The magnetization curve of the spin-1 Heisenberg comb

Each cell n ∈ ℤ has spins aₙ and bₙ of length 1 (ħ = 1), and

H = H₀ − h Sᶻ_total, with H₀ = Σₙ [aₙ·aₙ₊₁ + 0.5 aₙ·bₙ].

Bound M, the ground state's Sᶻ per cell, for h ≥ 0.

Bounds on energies, M and h are rounded outwards (lower ones down, upper ones up). Widths come from the printed bounds.

Let e(h) be the ground-state energy per cell. At h = 3.2, the translates of

K = 0.5 a₁·a₂ + 0.5 a₂·a₃ + 0.2 a₁·b₁ + 0.3 a₂·b₂ − 0.8 aᶻ₁ − 1.8 aᶻ₂ − 0.6 aᶻ₃ − 1.2 bᶻ₁ − 2 bᶻ₂

add up to H. The lowest sectors of K begin at −5.137 for total Sᶻ = 2 (30 states), −5.378 for 3 (15), −5.359 for 4 (5) and −4.9 for 5 (1). So e(3.2) ≥ −5.378.

Below, L ≤ e comes in the same way from clusters of up to seven spins, with optimized weights. These are separate certificates, which are not printed, and L(3.2) = −5.346 improves on the bound from K. A matrix-product state with ⟨H₀⟩ ≤ ε and magnetization m (both rounded safely) gives e ≤ U = ε − hm, rounded up. Reversing all spins shows that M ≥ 0 for h > 0. A ground state at h is a trial state at h′, so (h′ − h)M ≤ U(h) − L(h′), and the best h′ on each side gives the last column. A cluster certificate proves M = 2 for h > 4.562.

h | ε | m | U | L | proved M
0 | −1.8916 | 0 | −1.8916 | −1.975 | within ±0.54
0.4 | −1.7754 | 0.6057 | −2.0176 | −2.106 | 0.10 to 1.01
0.8 | −1.6028 | 0.9076 | −2.3288 | −2.427 | 0.55 to 1.14
1.2 | −1.4919 | 1.0231 | −2.7196 | −2.818 | 0.76 to 1.25
1.6 | −1.3426 | 1.1302 | −3.1509 | −3.236 | 0.90 to 1.33
2 | −1.1653 | 1.2288 | −3.6229 | −3.712 | 1.00 to 1.41
2.4 | −0.9475 | 1.3277 | −4.1339 | −4.209 | 1.12 to 1.52
2.8 | −0.6802 | 1.4305 | −4.6856 | −4.75 | 1.21 to 1.59
3.2 | −0.3607 | 1.537 | −5.2791 | −5.346 | 1.33 to 1.69
3.6 | −0.002 | 1.6425 | −5.915 | −5.955 | 1.45 to 1.79
4 | 0.3886 | 1.7453 | −6.5926 | −6.641 | 1.59 to 1.88
4.4 | 0.9114 | 1.8693 | −7.3135 | −7.341 | 1.69 to 1.97
4.8 | 1.5 | 2 | −8.1 | −8.1 | 2

The trial magnetization rises at every step of this grid until it saturates.

At h = 2.4, the rows 1.6 and 3.2 give (−3.236 + 4.1339)/0.8 ≤ M ≤ (−4.1339 + 5.346)/0.8. That interval depends on the cluster (a run of sites in the order a₁, b₁, a₂, …) as follows. The row a₁…a₃ beats the −5.378 of K on the same cluster, because K has simple weights in place of the optimal ones.

best of up to three clusters of each length, by the sum of both L | L(1.6) | L(3.2) | M(2.4) | width, as a part of saturation | time
a₁b₁a₂ | −3.691 | −5.587 | 0.55 to 1.82 | 64% | 0.04 s
a₁…b₂ | −3.673 | −5.581 | 0.57 to 1.81 | 62% | 0.06 s
a₁…a₃ | −3.289 | −5.365 | 1.05 to 1.54 | 25% | 0.1 s
a₁…b₃ | −3.285 | −5.363 | 1.06 to 1.54 | 24% | 0.2 s
first table (up to 7 spins) | −3.236 | −5.346 | 1.12 to 1.52 | 20% | 1 s

The rounded table can't prove an exactly flat plateau, but it limits how wide one can be. A state of magnetization M has ⟨H₀⟩ ≥ L + hM for every row of the first table. To be a ground state it must lie at or below every trial energy, which is possible only between the fields listed here for chosen values of M.

M | ⟨H₀⟩ ≥ | lowest h | highest h
0 | −1.975 | 0 | (−1.7754 + 1.975)/0.6057 ≤ 0.33
1 | −1.618 | (−1.618 + 1.7754)/(1 − 0.6057) ≥ 0.39 | (−1.1653 + 1.618)/(1.2288 − 1) ≤ 1.98